Delsarte–Yudin and Cohn–Woo three-point bounds for 65 particles on the sphere S⁶ with the Riesz repulsion 1/r⁵

N = 65 classical particles lie on the unit sphere in ℝ⁷, and r is the chord between two. The energy E sums 1/r⁵ over all 2080 pairs, and E₀ is its minimum.

Bounds are rounded outwards (lower ones down, upper ones up). The percentages that pairs and triples leave or close come from the printed bounds, and shares of the slack are rounded so that they add up.

With t = x·y = 1 − r²/2, a pair has f(t) = 1/(2 − 2t)^(5/2). The zonal polynomials of S⁶ are P₁ = t, P₂ = (7t² − 1)/6, P₃ = (3t³ − t)/2, P₄ = (33t⁴ − 18t² + 1)/16, P₅ = (143t⁵ − 110t³ + 15t)/48, P₆ = (143t⁶ − 143t⁴ + 33t² − 1)/32, … By the addition theorem, each structure factor S_k = 1 + (2/65) Σ_pairs P_k(t) is a sum of squares. For h = Σ c_k P_k,
E = 2112.5 c₀ − 32.5 h(1) + Σ_pairs (f − h) + 32.5 Σ_(k≥1) c_k S_k,
so E₀ ≥ 2112.5 c₀ − 32.5 h(1) if h ≤ f and c₁, c₂, … ≥ 0.

Where should h touch f? The uniform moments are ⟨t^j⟩ = 0, 1/7, 0, 1/21, 0, 5/231, … If S₁ to S_m vanished, a particle's 64 partners would have Σ t^j = 65⟨t^j⟩ − 1 = −1, 58/7, −1, 44/21, −1, 94/231, … up to j = m. Rule m, the Gauss or Radau quadrature for these sums, puts w partners at each root t of a polynomial. As f's derivatives are nonnegative, its Hermite interpolant there is an h ≤ f. Each has c_k ≥ 0, and proves E₀ ≥ 32.5 Σ w f. The last column is the rule's own 1 + Σ w P_(m+1)(t), which no real configuration can make negative. All entries are calculated from the unrounded t and w.
m | polynomial | t (w) | f(t) | lower bound | S_(m+1)
1 | 64t + 1 | −0.016 (64) | 0.1701 | 353 | −9.6
2 | (t + 1)(147t − 17) | −1 (7.53), 0.116 (56.47) | 0.03125, 0.2404 | 448 | −9.7
3 | 133t² + 14t − 17 | −0.414 (28.72), 0.309 (35.28) | 0.07435, 0.4450 | 579.5 | −1.9
4 | (t + 1)(153t² − 6t − 17) | −1 (1.31), −0.314 (32.73), 0.354 (29.97) | 0.03125, 0.08927, 0.5261 | 608.6 | −0.72
5 | 90t³ + 63t² − 16t − 7 | −0.801 (3.47), −0.265 (32.27), 0.366 (28.26) | 0.04063, 0.09815, 0.5525 | 614.8 | 2.6
At m = 6, the rule has a root outside (−1, 1). Rule 5 has S₇ = 2.0, S₈ = −0.29, S₉ = 0.67, S₁₀ = 1.4, S₁₁ = 1.1. Imposing S_k ≥ 0 up to k = 20 gives 615.08.

For an explicit h of degree 5, round the nodes to −0.8, −0.8, −0.25, −0.25, 0.35, 0.35 (doubled where h is tangent). Calculated unrounded and shown to 4 decimals, f's divided differences are
order 0: 0.0407, 0.0407, 0.1012, 0.1012, 0.519, 0.519
order 1: 0.0565, 0.11, 0.2024, 0.6963, 1.996
order 2: 0.0974, 0.1679, 0.8232, 2.1662
order 3: 0.1282, 0.5698, 2.2384
order 4: 0.384, 1.451
order 5: 0.9278
h = 0.0407 + 0.0565(t + 0.8) + 0.0974(t + 0.8)² + 0.1282(t + 0.8)²(t + 0.25) + 0.384(t + 0.8)²(t + 0.25)² + 0.9278(t + 0.8)²(t + 0.25)²(t − 0.35)
= 0.1711 + 0.4076t + 0.8133t² + 1.6467t³ + 2.0076t⁴ + 0.9278t⁵
= 0.3829 + 1.0971 P₁ + 1.6357 P₂ + 1.5736 P₃ + 0.9734 P₄ + 0.3114 P₅.
Here f − h = (t + 0.8)²(t + 0.25)²(t − 0.35)² f⁽⁶⁾(ξ)/720 ≥ 0, h(1) = 5.9741 and E₀ ≥ 614.

Could real particles follow rule 5? Call its shells A, B, C. The polynomials ℓ_a = Σ ℓ_ak P_k that are 1 on shell a and 0 on the others are 0.0732 − 0.1612 P₁ + 1.3722 P₂, 0.4445 − 1.2858 P₁ − 2.5357 P₂, 0.4823 + 1.447 P₁ + 1.1635 P₂. Sums of their products would be uniform averages, so a pair in shell c, at t, would carry 65 Σ ℓ_ak ℓ_bk P_k(t)/n_k − ℓ_a(1)δ_bc − ℓ_b(1)δ_ac triangles with the other sides a and b, where n_k = 1, 7, 27 counts harmonics. The table uses the unrounded t and ℓ, and takes each triangle on one of its sides.
ab on c | Gram determinant | count
AA on A | −1.95 | 0.222
AB on A | −0.693 | −0.919
AC on A | 0.053 | 3.171
BB on A | 0.105 | 9.548
BC on A | 0.31 | 23.64
CC on A | −0.124 | 1.446
BB on B | 0.751 | 14.214
BC on B | 0.777 | 16.027
CC on B | 0.59 | 9.686
CC on C | 0.696 | 16.019
The count is negative for AB on A. The count is positive, although a negative determinant forbids the triangle, for AA on A and CC on A.

For three distinct particles x, y, z let u = x·y, v = x·z, p = y·z − uv and q = (1 − u²)(1 − v²). The zonal polynomials of the azimuths about x become Q₀ = 1, Q₁ = p, Q₂ = (6p² − q)/5, Q₃ = (8p³ − 3pq)/5, Q₄ = (80p⁴ − 48p²q + 3q²)/35, Q₅ = (24p⁵ − 20p³q + 3pq²)/7, … Averaged over triples, M_k[i, j] = 63⟨u^i v^j Q_k⟩ + ⟨u^(i+j) (1 − u²)^k⟩ is positive semidefinite, by the same addition theorem, and the Gram determinant requires q ≥ p². A semidefinite program adds this up to total degree D, and interval arithmetic verifies its bound.
D | moments | nearest shells t (w) with w > 0.06, uncertified | lower bound | seconds
10 | 66 | …, −0.83 (1.2), −0.48 (8.5), −0.21 (26.2), 0.37 (27.6), 0.58 (0.1) | 616.97 | 0.8
12 | 101 | …, −0.49 (9.2), −0.22 (24.6), 0.08 (2.3), 0.37 (26.5), 0.59 (0.1) | 618.41 | 1.7
14 | 146 | …, −0.56 (3.6), −0.38 (13.3), −0.16 (18.6), 0.23 (2.4), 0.38 (25) | 618.91 | 11
16 | 203 | …, −0.47 (9), −0.28 (16.6), −0.05 (10.6), 0.35 (8.7), 0.39 (17.4) | 619.91 | 24

The best of 1000 numerical descents has, numerically, 51 kinds of site, with t from −1 to 0.511. Its verified energy gives 619.91 ≤ E₀ ≤ 624.96. Pairs alone leave 1.6% of the upper bound. Triples close 19.1% of that at D = 10, 33.7% at D = 12, 38.8% at D = 14 and 48.9% at D = 16, leaving 0.81%.

At D = 12 the gain over pairs (uncertified) falls to 70% without M₀, 38% without M₁, 54% without M₂ and 78% without M₃. It stays above 95% without any one of q ≥ p², M₄ and M₅. These tests don't cover the other constraints. At D = 16, S₁ to S₉ are 0, 0.0013, 0, 0.0014, 0.13, 2.8, 0.93, 0.96, 0.22 in the relaxed optimum (where 0 means under 10⁻⁴) and 4.6×10⁻⁶, 0.00090, 0.0014, 0.015, 0.055, 3.3, 0.11, 1.4, 0.076 in the trial. On the trial, the certificate's slack comes from penalized triangles (45%), M₄ (19%), M₃ (17%), M₂ (9%) and smaller terms (10%). No pair's slack can exceed the gap, so interval bounds on it show that a ground state has every r ≥ 0.52.